Certifying the spin gap of a C₁₂H₁₂ non-Kekulé diradical with one hexagon in the Pariser–Parr–Pople model

The molecule is C₁₂H₁₂, with the SMILES [CH2]C(=C)C1=CC=C([CH2])C(=C)C1=C. Its 12 carbons, numbered in that order, have one π orbital each, and the 12 bonds are 1–2–3, 4–5–6–7–8, 9–10, 11–12, 2–4, 4–11, 7–9 and 9–11. The Hamiltonian is H = −t Σ hᵢⱼ + U Σ nᵢ↑nᵢ↓ + Σ Vᵢⱼ(nᵢ − 1)(nⱼ − 1), where hᵢⱼ = Σσ (c†ᵢσ cⱼσ + h.c.) hops along a bond. Here t = 2.4 eV and U = 11.26 eV. The geometry is idealized as flat, with bonds of 1.4 Å, regular rings, radial bonds from the rings and 120° angles in the chains; 1–2–4–5 is trans. The last sum has each pair of atoms once. At r Å apart, Vᵢⱼ is Ohno's form U/√(1 + (Ur/14.4)²) rounded to 0.01 eV, which at the shortest distances gives 7.59 eV at 1.40 Å, 5.25 eV at 2.425 Å and 4.68 eV at 2.80 Å.

For 12 π electrons in this finite lattice model, E(S) is the lowest energy with total spin S. Which spin lies lowest, and by how much?

Bounds are rounded outwards (lower ones down, upper ones up). Gaps and ratios come from the rounded numbers.

The Hückel levels are ±5.662, ±4.292, ±3.258, ±2.579, ±1.170 and 0 (twice) eV, so 12 free electrons leave an open shell, with two in the two orbitals at 0 eV. That level is spanned by |1⟩ − |3⟩ and |1⟩ − |4⟩ + |6⟩ − |8⟩ + |12⟩. Atoms 1, 3, 4, 6, 8, 9 and 12 form one sublattice, against five in the other, so Ovchinnikov's rule suggests S = 1. The table has the first four of the seven possible spins.

S | multiplets | free electrons | E(S) ≤ (Lanczos vector)
0 | 226,512 | −33.92 | −23.922
1 | 382,239 | −33.92 | −24.202
2 | 196,625 | −31.58 | −22.621
3 | 44,044 | −26.42 | −18.742

The trial states suggest Δ = E(0) − E(1) ≈ 0.280 eV, but a positive lower bound on Δ needs a lower bound on E(0) above −24.202 eV. We minimize ⟨H⟩ over moments for which ⟨A†B⟩ is a positive semidefinite matrix, and verify the dual solution in interval arithmetic. The sector enters as ⟨A†Z⟩ = 0 for Z = Σnᵢ − 12 and the total Sᶻ − S and S⁺, which annihilate a multiplet's top state. Moments are averaged over particle–hole conjugation. Rung 0 draws A and B from 1, cᵢσ, nᵢ, nᵢ↑nᵢ↓, cᵢ↑cᵢ↓ and the spins Sᵢ, and each later rung adds a family, all together with adjoints, spin-rotated images and i ↔ j.

rung | added | moments | seconds | E(0) ≥ | E(1) ≥ | Δ ≥ | Δ ≤
0 | – | 311 and 552 | 0.3 | −33.923 | −33.923 | −9.721 | 10.001
1 | nᵢ↓cᵢ↑ on the 12 atoms | 408 and 750 | 0.4 | −29.136 | −28.723 | −4.934 | 4.801
2 | c†ᵢσ cⱼσ′ and cᵢσ cⱼσ′ on the 12 bonds | 873 and 1859 | 4.6 | −26.087 | −25.739 | −1.885 | 1.817
3 | Sᶻᵢcⱼ↑ + S⁻ᵢcⱼ↓ on the 12 bonds | 1211 and 2535 | 11 | −25.322 | −25.211 | −1.120 | 1.289
4 | nᵢcⱼ↑ on the 12 bonds | 1745 and 3620 | 31 | −25.030 | −24.934 | −0.828 | 1.012

No rung proves Δ > 0: the last leaves 1.108 eV between the bounds on E(0), which is 4.0 times the expected gap. The differences of each rung's two lower bounds, −0.413, −0.348, −0.111 and −0.096 eV from rung 1 on, are only estimates, and rungs 1, 2, 3 and 4 have the sign opposite to the trial states'.

Fixing Sᶻ = 0 alone could never prove this order, since the triplet has such a component too. At rung 2 the bound with no condition on the spin is −26.137 eV, against −26.087 eV for S = 0.

Some uncertified moments at rung 4, beside the trial states', are:

moment | S = 0, optimum | S = 0, trial | S = 1, optimum | S = 1, trial
⟨Sᶻ₁⟩ | 0.000 | 0.000 | 0.302 | 0.320
⟨Sᶻ₂⟩ | 0.000 | 0.000 | −0.069 | −0.086
⟨Sᶻ₃⟩ | 0.000 | 0.000 | 0.305 | 0.322
⟨Sᶻ₄⟩ | 0.000 | 0.000 | 0.118 | 0.165
⟨Sᶻ₅⟩ | 0.000 | 0.000 | −0.032 | −0.072
⟨Sᶻ₆⟩ | 0.000 | 0.000 | 0.112 | 0.151
⟨Sᶻ₇⟩ | 0.000 | 0.000 | −0.025 | −0.049
⟨Sᶻ₈⟩ | 0.000 | 0.000 | 0.153 | 0.162
⟨h₁₂⟩ | 1.190 | 1.288 | 1.198 | 1.211
⟨h₂₃⟩ | 1.182 | 1.271 | 1.188 | 1.203
⟨h₂₄⟩ | 0.821 | 0.507 | 0.800 | 0.748
⟨h₄₅⟩ | 1.160 | 1.282 | 1.142 | 1.123
⟨h₄,₁₁⟩ | 0.944 | 0.938 | 0.936 | 0.884
⟨h₅₆⟩ | 1.303 | 1.192 | 1.317 | 1.346
⟨h₆₇⟩ | 1.003 | 1.015 | 0.991 | 0.915
⟨h₇₈⟩ | 1.331 | 1.340 | 1.342 | 1.437
electrons per orbital at −2.579 | 1.928 | 1.914 | 1.922 | 1.911
electrons per orbital at −1.170 | 1.798 | 1.781 | 1.766 | 1.809
electrons per orbital at 0.000 | 1.000 | 1.000 | 1.000 | 1.000
electrons per orbital at 1.170 | 0.202 | 0.219 | 0.234 | 0.191

For the plain Hubbard model on the same graph, in units of t, the first rungs give these lower bounds on Δ.

model | E(1) ≤ | E(0) ≤ | difference | rung 1 | rung 2 | rung 3
Hubbard, U = 1t | −11.578 | −11.498 | 0.080 | −0.342 | −0.322 | −0.119
Hubbard, U = 2t | −9.494 | −9.383 | 0.111 | −0.704 | −0.654 | −0.238
Hubbard, U = 4t | −6.567 | −6.454 | 0.113 | −1.189 | −1.047 | −0.389